Model of an ion on its second red and first blue sidebands: lowest level of a sector

A doublet (σz = ±1, σ₊ = σ₋† = |↑⟩⟨↓|) couples to an untruncated oscillator a. In units of a's quantum,
H = a†a + σz + 0.3(a²σ₊ + a†²σ₋) + 0.2(a†σ₊ + aσ₋).
Enclose the lowest energy E among the states that H connects to |0,↓⟩ (no quanta).

Bounds are rounded outwards (lower ones down, upper ones up). Gaps, misses and percentage errors come from the printed numbers.

a²σ₊ annihilates |0,↓⟩, and a†σ₊ and a†²σ₋ alternately generate |0,↓⟩, |1,↑⟩, |3,↓⟩, |4,↑⟩, |6,↓⟩, …. In this chain d(n) = ⟨n|H|n⟩ and β(n) = ⟨n−1|H|n⟩², counting sites from 0.
|3j,↓⟩: d(2j) = 3j − 1, β(2j) = 0.09(3j)(3j−1).
|3j+1,↑⟩: d(2j+1) = (3j+1) + 1 = 3j + 2, β(2j+1) = 0.04(3j+1).
Thus d = −1, 2, 2, 5, 5, 8, 8, 11, … and β = 0, 0.04, 0.54, 0.16, 2.7, 0.28, 6.48, 0.4, ….

For any weight q > 0, a link can lower the energy by at most qψ(n)² + (β/q)ψ(n−1)², by a completed square. So H ≥ diag R, with R(n) = d(n) − q(n) − β(n+1)/q(n+1) and q(0) = 0. The weights q(2j) = 0.8(3j) and q(2j+1) = 0.8(3j+1) give
R(2j) = 3j − 1 − 0.8(3j) − 0.05 = 0.6j − 1.05,
R(2j+1) = 3j + 2 − 0.8(3j+1) − 0.1125(3j+2) = 0.2625j + 0.975.
So R = −1.05, 0.975, −0.45, 1.2375, 0.15, … and E ≥ R(0) = −1.05.

Now keep sites 0 to 3 exact. Beyond site 3, R(n) ≥ R(4) = 0.15 ≥ x = −1.0143, so there the pivots of H − x, eliminated inwards by p(n) = d(n) − x − β(n+1)/p(n+1), are at least q(n). From q(4) = 4.8, rounding down:
p(3): 6.0143 − 2.7/4.8 → 5.4518
p(2): 3.0143 − 0.16/5.4518 → 2.9849
p(1): 3.0143 − 0.54/2.9849 → 2.8333
p(0): 0.0143 − 0.04/2.8333 → 0.0001
All are positive, so E ≥ −1.0143. The state ψ = (100, −7, 2) has Σψ² = 10053 and Σdψ² = −10000 + 98 + 8 = −9894, and the links subtract 2(700√0.04 + 14√0.54) ≥ 300.5, so ⟨H⟩ ≤ (−9894 − 300.5)/10053 ≤ −1.014.

The coupling lowers the level by S = d(0) − E ≈ 0.0141. Each row is a separate certificate, whose pivots keep more digits than the worked ones.
last site kept | lower (pivots) | upper (chain cut there) | gap/S | time
1 | −1.0144 | −1.0132 | 0.085 | 3 ms
2 | −1.014125 | −1.014109 | 0.0011 | 3 ms
3 | −1.01411832 | −1.01411748 | 6.0e-5 | 4 ms
4 | −1.0141181384 | −1.0141181325 | 4.2e-7 | 3 ms

The bound −1.05 misses by 254% of S, of which 28% is ⟨R⟩ − R(0) and 72% the dropped squares. Uncertified, ⟨a†a⟩ ≈ 0.00586 and ⟨σz⟩ ≈ −0.990.

Second-order perturbation theory about site 0 gives −1 − 0.04/3 ≈ −1.013333, which is too high by 5.6% of S. Fourth order adds (0.04/3²)(0.04/3 − 0.54/3) ≈ −0.000741, and the sum, −1.014074, is too high by 0.31% of S.

With the couplings scaled by λ, new round weights, and the miss and S taken from each row's upper bound:
λ | bound from the least R | E | its miss/S
0.25 | −1.003125 | [−1.000837, −1.000836] | 274%
0.5 | −1.01250 | [−1.00339, −1.00338] | 270%
1.5 | −1.1200 | [−1.0343, −1.0342] | 251%
2 | −1.2500 | [−1.0688, −1.0687] | 264%
3 | −3.250 | [−1.315, −1.314] | 617%